Lowest level of a polyomino of 14 squares with repulsive walls

· A B · ·
C D E F G
H I J K L
M · · N ·

In the union of these 14 unit squares, a particle has the energy ∫|∇ψ|² + ∮αψ², so that ∂ψ/∂n + αψ = 0 on the boundary. Here α = 3 on every wall. Bound the lowest eigenvalue λ, in the continuum. Also bound s = ∫ψ² over the walls with α = 3, for the normalized ground state.

Bounds are rounded outwards (lower ones down, upper ones up). Gaps and the bounds on s come from the printed numbers.

A constant ψ gives λ ≤ (3×20)/14 = 30/7. Along a straight run of squares, the energy per unit probability is at least the lowest level of an interval with the same length and end coefficients.

direction | runs | length | α at the ends | level ≥
along x | AB | 2 | 3, 3 | 1.421
along x | CDEFG, HIJKL | 5 | 3, 3 | 0.308
along x | M, N | 1 | 3, 3 | 3.906
along y | ADI, BEJ, CHM, FKN | 3 | 3, 3 | 0.741
along y | GL | 2 | 3, 3 | 1.421

No square's two runs are cheaper than C's, so slicing gives λ ≥ 1.049.

From above, try a piecewise bilinear ψ with these corner values:

 ·  1  4  1  ·  ·
 1  6 14  7  3  1
 3 12 16 15  9  2
 2  4  5  5  4  1
 0  0  ·  0  0  ·

Summed over A to N, ∫|∇ψ|² = (544 + 550 + 406 + 328 + 282 + 448 + 220 + 352 + 588 + 664 + 436 + 220 + 64 + 124)/6 = 871 and ∫ψ² = (1672 + 1792 + 1288 + 5344 + 6216 + 2824 + 610 + 1156 + 3372 + 4114 + 2662 + 682 + 112 + 244)/36 = 2674/3. The integral of ψ² is 541/3 where α = 3. So λ ≤ 2118/1337 ≤ 1.585.

Hersch's method gives each shared edge its own number p, and adds p∫ψ² over that edge to the energy on one side and −p∫ψ² on the other, which changes nothing in total. Each square then separates into intervals with these Robin coefficients at their ends (α at walls), and λ is at least the lowest square's level. The table gives each interval's two coefficients and its ground state, with rounded constants and coordinates measured within the square, and adds up the exact levels, each rounded down.

square | x ends: ground state | y ends: ground state | level ≥
A | (3, −0.06): sin(1.15x + 0.37) | (−0.73, 3): sin(0.213(1−y) + 0.071) | 1.327 + 0.045 = 1.372
B | (0.06, 3): sin(1.23(1−x) + 0.39) | (−0.81, 3): sinh(0.373(1−y) + 0.13) | 1.513 − 0.140 = 1.373
C | (3, −0.87): sinh(0.532x + 0.18) | (0.16, 3): sin(1.29(1−y) + 0.41) | −0.283 + 1.660 = 1.377
D | (0.87, −0.08): cos(0.752x − 0.86) | (0.2, 0.73): cos(0.900y − 0.22) | 0.565 + 0.810 = 1.375
E | (0.08, 0.52): cos(0.729x − 0.11) | (0.18, 0.81): cos(0.917y − 0.19) | 0.531 + 0.841 = 1.372
F | (−0.52, 0.71): sinh(0.411(1−x) + 0.66) | (0.08, 3): sin(1.24(1−y) + 0.39) | −0.169 + 1.543 = 1.374
G | (−0.71, 3): sin(0.301(1−x) + 0.10) | (−0.08, 3): sin(1.14(1−y) + 0.36) | 0.090 + 1.295 = 1.385
H | (3, −0.48): sin(0.759x + 0.25) | (1.63, −0.16): sin(0.892y + 0.50) | 0.576 + 0.796 = 1.372
I | (0.48, −0.11): cos(0.531x − 0.74) | (3, −0.2): sin(1.05y + 0.34) | 0.281 + 1.094 = 1.375
J | (0.11, 0.14): cos(0.495x − 0.22) | (3, −0.18): sin(1.06y + 0.34) | 0.244 + 1.129 = 1.373
K | (−0.14, 0.82): cos(0.677x + 0.20) | (1.63, −0.08): sin(0.957y + 0.53) | 0.458 + 0.915 = 1.373
L | (−0.82, 3): sinh(0.404(1−x) + 0.14) | (3, 0.08): sin(1.24y + 0.39) | −0.163 + 1.543 = 1.380
M | (3, 3): sin(1.98x + 0.58) | (3, −1.63): sinh(1.59y + 0.59) | 3.906 − 2.525 = 1.381
N | (3, 3): sin(1.98x + 0.58) | (3, −1.63): sinh(1.59y + 0.59) | 3.906 − 2.525 = 1.381

Hence λ ≥ 1.372, set by A, E and H. Subdividing tightens this. Each row below uses the optimal p on its grid for the lower bound, and Rayleigh–Ritz with piecewise biquadratic functions for the upper one. Graded parts grow as 1:3:5:… from both ends.

parts per side | numbers p | functions | lower | upper | gap/upper | time
1 | 18 | 77 | 1.374 | 1.406 | 2.3% | 8 ms
2 equal | 92 | 265 | 1.389 | 1.403 | 1.0% | 20 ms
4 graded | 408 | 977 | 1.3977 | 1.4013 | 0.26% | 50 ms
8 graded | 1712 | 3745 | 1.40017 | 1.40111 | 0.067% | 0.2 s
16 graded | 7008 | 14657 | 1.40085 | 1.40109 | 0.017% | 0.8 s

If α = 3 is changed to β, the old ground state shows that the new level is at most 1.40109 + (β − 3)s.

β | lower | upper | hence
1.5 | 1.0508 | 1.0511 | s ≤ 0.234
2.7 | 1.3503 | 1.3507 | s ≤ 0.170
3.3 | 1.4448 | 1.4454 | s ≥ 0.145
4.5 | 1.5785 | 1.5793 | s ≥ 0.118

The best biquadratic trial state has s = 0.157, with 29.9% along the bottom of IJ, 16.5% along the top of FG, 8.9% along the right of B, 8.9% along the top of AB and 35.8% along the other ten.